A particle in a polyiamond of 43 triangles

·· ·· ·· ·· ▼A ▲B ▼C ▲D ▼E ··
·· ·· ▲F ▼G ▲H ▼I ▲J ▼K ▲L ··
·· ▲M ▼N ▲O ▼P ▲Q ▼R ▲S ▼T ▲U
▲V ▼W ▲X ▼Y ▲Z ▼a ▲b ▼c ▲d ▼e
·· ·· ▼f ▲g ▼h ▲i ▼j ▲k ▼l ▲m
·· ·· ·· ▼n ▲o ▼p ·· ▼q ·· ··

These equilateral triangles of side 1 are joined along their common edges. Bound the lowest eigenvalue λ₁ of the continuum −∇² with hard walls. Then enclose the next levels.

Bounds are rounded outwards (lower ones down, upper ones up), and the tabulated levels μ are rounded down. Gaps and ratios come from the printed bounds.

The area is 43√3/4, so Faber–Krahn gives λ₁ ≥ 0.9757. Along the three lattice directions, chord lengths ℓ are at most (6, 5, 5) in Q, R and a; (5, 5, 5) in P, S, b and c; (6, 5, 4) in J and Z. Each chord costs at least π²/ℓ², |∇ψ|² is 2/3 of the three squared derivatives' sum, and no triangle, listed or not, has a smaller Σ1/ℓ² than the first, so λ₁ ≥ (2π²/3)(1/36 + 1/25 + 1/25) ≥ 0.7091.

Crouzeix–Raviart functions are linear on each triangle and match only at edge midpoints. Their lowest level μ obeys μu = 16u − 4s, where s sums u over the other edges of an edge's two triangles. By Collatz–Wielandt, the largest s/u for any positive u on the 54 inner edges bounds μ from below:

edge | u | s | s/u ≤
AB | 16 | 20 + 40 = 60 | 3.750
BC | 20 | 16 + 40 + 18 = 74 | 3.700
BI | 40 | 16 + 20 + 55 + 59 = 150 | 3.750
CD | 18 | 20 + 14 + 31 = 65 | 3.612
DE | 14 | 18 + 31 = 49 | 3.500
DK | 31 | 18 + 14 + 52 + 31 = 115 | 3.710
FG | 18 | 27 + 38 = 65 | 3.612
FN | 27 | 18 + 27 + 53 = 98 | 3.630
GH | 38 | 18 + 55 + 68 = 141 | 3.711
HI | 55 | 40 + 38 + 68 + 59 = 205 | 3.728
HP | 68 | 38 + 55 + 74 + 87 = 254 | 3.736
IJ | 59 | 40 + 55 + 52 + 74 = 221 | 3.746
JK | 52 | 31 + 59 + 74 + 31 = 195 | 3.750
JR | 74 | 59 + 52 + 89 + 78 = 278 | 3.757
KL | 31 | 31 + 52 + 31 = 114 | 3.678
LT | 31 | 31 + 56 + 28 = 115 | 3.710
MN | 27 | 27 + 20 + 53 = 100 | 3.704
MW | 20 | 27 + 15 + 33 = 75 | 3.750
NO | 53 | 27 + 27 + 74 + 70 = 198 | 3.736
OP | 74 | 68 + 53 + 70 + 87 = 278 | 3.757
OY | 70 | 53 + 74 + 57 + 78 = 262 | 3.743
PQ | 87 | 68 + 74 + 89 + 95 = 326 | 3.748
QR | 89 | 74 + 87 + 95 + 78 = 334 | 3.753
Qa | 95 | 87 + 89 + 90 + 91 = 357 | 3.758
RS | 78 | 74 + 89 + 56 + 73 = 292 | 3.744
ST | 56 | 31 + 78 + 73 + 28 = 210 | 3.750
Sc | 73 | 78 + 56 + 80 + 60 = 274 | 3.754
TU | 28 | 31 + 56 + 16 = 103 | 3.679
Ue | 16 | 28 + 31 = 59 | 3.688
VW | 15 | 20 + 33 = 53 | 3.534
WX | 33 | 20 + 15 + 57 + 32 = 124 | 3.758
XY | 57 | 70 + 33 + 32 + 78 = 213 | 3.737
Xf | 32 | 33 + 57 + 29 = 119 | 3.719
YZ | 78 | 70 + 57 + 90 + 74 = 291 | 3.731
Za | 90 | 95 + 78 + 74 + 91 = 338 | 3.756
Zh | 74 | 78 + 90 + 50 + 59 = 277 | 3.744
ab | 91 | 95 + 90 + 80 + 76 = 341 | 3.748
bc | 80 | 73 + 91 + 76 + 60 = 300 | 3.750
bj | 76 | 91 + 80 + 60 + 53 = 284 | 3.737
cd | 60 | 73 + 80 + 31 + 40 = 224 | 3.734
de | 31 | 16 + 60 + 40 = 116 | 3.742
dl | 40 | 60 + 31 + 37 + 21 = 149 | 3.725
fg | 29 | 32 + 50 + 24 = 106 | 3.656
gh | 50 | 74 + 29 + 24 + 59 = 186 | 3.720
gn | 24 | 29 + 50 + 10 = 89 | 3.709
hi | 59 | 74 + 50 + 60 + 35 = 219 | 3.712
ij | 60 | 76 + 59 + 35 + 53 = 223 | 3.717
ip | 35 | 59 + 60 + 12 = 131 | 3.743
jk | 53 | 76 + 60 + 37 + 24 = 197 | 3.717
kl | 37 | 40 + 53 + 24 + 21 = 138 | 3.730
kq | 24 | 53 + 37 = 90 | 3.750
lm | 21 | 40 + 37 = 77 | 3.667
no | 10 | 24 + 12 = 36 | 3.600
op | 12 | 35 + 10 = 45 | 3.750

So μ ≥ 16 − 4×357/95 = 92/95, from Qa. Liu's bound 1/λ₁ ≤ 1/μ + (0.1893h)² allows for what such functions miss on triangles of side h. With h = 1 it gives λ₁ ≥ 0.9359. From above, take a continuous piecewise linear ψ with these values on the lattice with h = 1/2, where dots lie on the wall:

                 ·   ·   ·   ·   ·   ·   ·
                   ·   2   3   3   1   ·
             ·   ·   ·   5   6   5   ·
           ·   4   6   9  11   9   6   ·
         ·   5  10  13  15  14  11   6   ·
       ·   5  10  15  17  18  15  11   5   ·
     ·   4   9  14  18  19  18  14   9   3   ·
   ·   2   6  11  15  18  18  15  11   5   ·
 ·   ·   ·   6  11  14  15  13  10   6   ·
           ·   5   9  10   9   7   5   2   ·
             ·   4   6   5   ·   2   ·   ·   ·
               ·   2   2   ·   ·   ·
                 ·   ·   ·       ·

With Σψ² = 7016 and Σψψ′ = 19500 over neighbouring pairs, λ₁ ≤ 32(21048 − 19500)/(21048 + 19500) ≤ 1.222. On finer meshes, the same two methods give:

h | edges | μ | lower | upper | gap/upper | time
1/2 | 237 | 1.108 | 1.097 | 1.210 | 9.3% | 20 ms
1/4 | 990 | 1.134 | 1.131 | 1.173 | 3.6% | 30 ms
1/8 | 4044 | 1.144 | 1.143 | 1.160 | 1.5% | 90 ms
1/16 | 16344 | 1.1486 | 1.1484 | 1.1546 | 0.54% | 1.9 s (also bounding λ₂ to λ₉)

The finest mesh also proves λ₂ ≥ ρ = 2.7. For a normalized trial state u of energy Λ < ρ and a field σ with div σ = −Λu, let η² = ∫|σ − ∇u|². Lehmann–Goerisch gives 1/λ₁ ≤ 1/Λ + ρη²/(Λ²(ρ − Λ)).

degree | triangles | η² | lower | upper Λ | gap/upper | time
2 | 172 | 0.0112 | 1.140 | 1.160 | 1.7% | 20 ms
4 | 172 | 0.0028 | 1.1483 | 1.15321 | 0.43% | 30 ms
2 | 292, graded | 0.0015 | 1.1501 | 1.1528 | 0.23% | 30 ms
4 | 412, graded | 1.32×10⁻⁵ | 1.151449 | 1.151473 | 0.0021% | 80 ms

With λ₆ ≥ 5.81 and five trial states of degree 4, the matrix form of the same bound gives:

level | Liu, h = 1/16 | lower | upper | upper over λ₁'s
2 | 2.708 | 2.71255 | 2.71261 | 2.36
3 | 2.994 | 3.00493 | 3.00513 | 2.61
4 | 4.555 | 4.56324 | 4.56340 | 3.96
5 | 5.360 | 5.37234 | 5.37300 | 4.67